An off-centre donor in a parabolic dot and a magnetic field

The confinement has ω_x = 2, ω_y = 2 and ω_z = 2, and B = 1 lies along z. In effective atomic units and without spin, H = ½(p + A)² + 2x² + 2y² + 2(z − 1)² − 1/r, with A = (−½y, ½x, 0). Enclose E, the lowest level with L_z = m = 0, in the 3D continuum.

Bounds, including intermediate ones, are rounded outwards (lower ones down, upper ones up). Gaps and percentages come from the printed numbers.

In this sector H = H₀ − 1/r with H₀ = ½p² + 2.125ρ² + 2z² − 4z + 2, where ρ² = x² + y². Its transverse frequency is 2.062. Its spectrum in the sector starts at E₀ = 2.062 + 0.5·2 ≈ 3.062.

Dropping the harmonic terms leaves the Coulomb level n = 1, so E ≥ −1/2. By the diamagnetic inequality, 0.24(p + A)² − 1/r ≥ −0.5/0.48. The rest of H is at least 2.186, so E ≥ 1.144. Giving 0.24p² to the attraction puts its level n = 1 at −0.5/0.48. Then H₀ − 0.24p² starts at 3.0616·√0.52 ≥ 2.207. Together, E ≥ 1.165. From above, the trial function e^(−λr) with nℓ = 1s has ⟨H⟩ = 0.5λ² − λ + 2 + 6.25/λ², and λ = 2.2 gives E ≤ 3.512.

To prove E ≥ ε, show that H − ε has no negative eigenvalue. For a share t of the kinetic energy, write H − ε = [t(p² + λ²)/2 − 1/r] + W. The bracket is diagonal in the Sturmians, which are Coulomb functions with the common exponent λ and ⟨1/r⟩ = 1. Its entries are tλn − 1, with n = radial nodes + ℓ + 1, so only the first few are negative. If W ≥ 0, then W ≥ WP(PWP)⁻¹PW for any projector P (Aronszajn), and with P on a few Sturmians that leaves a finite matrix. For one function φ, with w = ⟨s, Wφ⟩ on each Sturmian s, the determinant changes sign, so that one negative eigenvalue is lifted, if ⟨φ, Wφ⟩ + Σw²/(tλn − 1) < 0. Sturmians left out of a table have w = 0.

Take t = 0.213, λ = 3 and ε = 1.74. Then H₀ − 0.1065p² starts at 3.06155·√0.787 ≥ 2.7159. That is at least ε + tλ²/2 = 2.6985, so W ≥ 0. For the single Sturmian φ with nℓ = 1s,
  Wφ = [2.361/r − 4.24 + 2.125ρ² + 2z² − 4z]φ.
The table has each operator's element between s and φ at λ = 1. By scaling, w is their sum with the weights −4.24/3 ≈ −1.4133, 2.125/3³ ≈ 0.078704, 2/3³ ≈ 0.074074 and −4/3² ≈ −0.44444, plus 2.361 for s = φ.
s (nℓ) | overlap | ρ² | z² | z | w | tλn − 1 | w²/(tλn − 1)
1s | 1 | 2 | 1 | 0 | 1.179 | −0.361 | −3.851
2s | −√2/2 | −3√2 | −3√2/2 | 0 | 0.5083 | 0.278 | 0.9294
2p | 0 | 0 | 0 | √2 | −0.6285 | 0.278 | 1.421
3s | 0 | 2√3 | √3 | 0 | 0.4009 | 0.917 | 0.1753
3p | 0 | 0 | 0 | −√2/2 | 0.3143 | 0.917 | 0.1077
3d | 0 | −√6 | √6 | 0 | −0.01134 | 0.917 | 1.4e-4
4s | 0 | −1 | −1/2 | 0 | −0.1157 | 1.556 | 0.0086
4d | 0 | 1 | −1 | 0 | 0.004630 | 1.556 | 1.4e-5
The last column and ⟨φ, Wφ⟩ = 1.179 add up to −0.030 < 0. That lifts the bracket's only negative entry, so E ≥ 1.74.

A mixture φ = Σ c·s does better, at t = 0.23, λ = 2.5 and ε = 1.87. Then H₀ − 0.115p² starts at 3.0616·√0.77 ≥ 2.6865. That covers ε + tλ²/2 = 2.58875. With ⟨X⟩ for ⟨s, Xφ⟩ at λ = 2.5,
  w = ⟨s, Wφ⟩ = 1.925·n·c − 2.995⟨1⟩ + 2.125⟨ρ²⟩ + 2⟨z²⟩ − 4⟨z⟩.
s (nℓ) | c | ⟨1⟩ | ⟨ρ²⟩ | ⟨z²⟩ | ⟨z⟩ | w | tλn − 1 | w²/(tλn − 1)
1s | 20 | 8.8485 | 2.9961 | 1.7332 | 1.3576 | 16.401 | −0.425 | −632.92
2s | −3 | −7.5670 | −6.3102 | −3.9865 | −2.8800 | 1.2510 | 0.15 | 10.433
2p | 6 | 4.8000 | 2.3040 | 3.4560 | 6.1278 | −3.9792 | 0.15 | 105.56
3s | −1 | 0.269694 | 4.34737 | 3.53133 | 2.35151 | 0.31205 | 0.725 | 0.134
3p | 0 | −2.40000 | −3.45600 | −5.18400 | −3.83837 | 4.8295 | 0.725 | 32.171
3d | 1 | 1.20000 | −2.61302 | 5.30102 | 3.32554 | −6.0718 | 0.725 | 50.851
4s | 0 | 0.692820 | 0.496464 | −0.927523 | −0.678823 | −0.15976 | 1.3 | 0.0196
4p | 0 | 0 | 2.1858 | 3.2786 | 0.045406 | 11.020 | 1.3 | 93.416
4d | 0 | −0.4898979 | −0.3212682 | −2.970846 | −1.357645 | 0.27344 | 1.3 | 0.0575
4f | 0 | 0 | −2.91436 | 2.91436 | 1.05163 | −4.5708 | 1.3 | 16.071
5s | 0 | 0 | −1.7264 | −0.33736 | 0 | −4.3433 | 1.875 | 10.061
5p | 0 | 0 | −0.51519 | −0.77279 | 0.31424 | −3.8973 | 1.875 | 8.1008
5d | 0 | 0 | 1.5743 | 0.18543 | 0 | 3.7162 | 1.875 | 7.3654
5f | 0 | 0 | 1.0304 | −1.0304 | −0.37181 | 1.6160 | 1.875 | 1.39
5g | 0 | 0 | −1.1242 | 1.1242 | 0 | −0.14053 | 1.875 | 0.0105
6s | 0 | 0 | 0.51655 | 0.16227 | 0 | 1.4222 | 2.45 | 0.826
6d | 0 | 0 | −0.50970 | 0.15050 | 0 | −0.78211 | 2.45 | 0.250
6g | 0 | 0 | 0.35551 | −0.35551 | 0 | 0.044439 | 2.45 | 8.06e-4
Here Σ cw = 294.0 and the last column sums to −296.2. Their total is negative, so E ≥ 1.87.

Now P takes all Sturmians with n ≤ N. The upper bound is Rayleigh–Ritz's in the same shells, with its own λ, and both are checked in interval arithmetic.
N | functions | λ | t | lower | upper | gap/binding | seconds, given λ
1 | 1 | 2.8 | 0.232 | 1.74 | 3.6 | 1.7 | 0.01
2 | 3 | 3.5 | 0.153 | 1.880 | 2.48 | 0.55 | 0.01
3 | 6 | 3.5 | 0.145 | 1.940 | 2.14 | 0.18 | 0.01
5 | 15 | 3.5 | 0.1417 | 1.9678 | 1.989 | 0.019 | 0.02
7 | 28 | 3.5 | 0.1414 | 1.97030 | 1.9720 | 0.0016 | 0.02
10 | 55 | 3.5 | 0.1414 | 1.970655 | 1.970717 | 5.7e-5 | 0.04
14 | 105 | 3.5 | 0.1414 | 1.9706847 | 1.97069135 | 6.1e-6 | 0.09
20 | 210 | 6 | 0.055 | 1.97069123824 | 1.97069123870 | 4.2e-10 | 0.07
With E₀ ≈ 3.061552812809, the binding energy obeys 1.09086157410 ≤ E₀ − E ≤ 1.09086157457, and relative gaps use its lower end. The earlier lower bounds fall short of the best upper one by 226% (free atom), 76% (diamagnetic inequality), 74% (shared kinetic energy), 21% (one-function projection) and 9.2% (mixture).

Keeping only the lowest angular momenta, at N = 10 and the same λ, with t searched afresh:
max ℓ | its weight in ψ at N = 20 (uncertified) | lower | upper
0 | 0.5734 | 1.74 | 3.3
1 | 0.3301 | 1.942 | 2.32
2 | 0.0811 | 1.9676 | 2.050
3 | 0.0135 | 1.9701 | 1.985
4 | 0.0017 | 1.97059 | 1.9726

The best Ritz function's moments (uncertified), with the first trial's in brackets, are ⟨1/r⟩ ≈ 1.27 (2.20), ⟨ρ²⟩ ≈ 0.422 (0.413), ⟨z²⟩ ≈ 0.833 (0.207) and ⟨z⟩ ≈ 0.753 (0).

Varying B:
B | E₀ | binding at least | at most
0.35 | 3.008 | 1.0837 | 1.0838
0.7 | 3.030 | 1.0867 | 1.0868
1 | 3.062 | 1.0908 | 1.0909
1.4 | 3.119 | 1.0982 | 1.0983

The sector's lowest level of H + gz is concave in g, and its slope is the mean ⟨z⟩. So the chords between lower bounds at ±g and E ≤ 1.97069123870 enclose that mean.
g | lower at g | lower at −g | mean ≥ | ≤
1 | 2.59078732751 | 1.06864682969 | 0.62 | 0.91
0.1 | 2.04459272664 | 1.89394322684 | 0.739 | 0.768
0.01 | 1.97820866271 | 1.96314534572 | 0.7517 | 0.7546